An entropy bound for a polygonal well

A particle in the plane has H = −∇² + N² (ħ²/2m = 1), where N = max[|−3x|, |−6x − y|]. Enclose its lowest energy E₀.

Bounds are rounded outwards (lower ones down, upper ones up). Percentage gaps come from the rounded numbers as printed.

Cut the polygon N ≤ 1 into triangles from the origin, which come in opposite pairs. Half of the polygon's sides are
  −3x = 1 from (−1/3, 3) to (−1/3, 1): area 1/3, |∇N|² = 9
  −6x − y = 1 from (−1/3, 1) to (1/3, −3): area 1/3, |∇N|² = 37
So its area is A = 2(1/3 + 1/3) = 4/3, and |∇N|² has the mean μ = 2(3 + 37/3)/(4/3) = 23.

The logarithmic Sobolev inequality and Gibbs's principle give βE₀ ≥ 2 + ln(πβ/Z) for every β > 0, where Z = ∫exp(−βN²) = A/β. The best β makes the right side 2. The logarithmic Sobolev bound is E₀ ≥ 2√(π/A) = 2√(3π/4) = √3·√π > 3.06.

A maximum exceeds an average, so N² ≥ (−6x − y)² = 36x² + 12xy + y². With that oscillator's matrix M, E₀ ≥ √(tr M + 2√det M) = √(37 + 2√0) = √37 > 6.08, which is better.

The state exp(−aN²/2) has the energy μa + 1/a. The best width of the trial state gives E₀ ≤ 2√μ = 2√23 < 9.60.

So 6.08 ≤ E₀ ≤ 9.60, a gap of 37% of the upper bound. A grid gives about 6.40 (uncertified).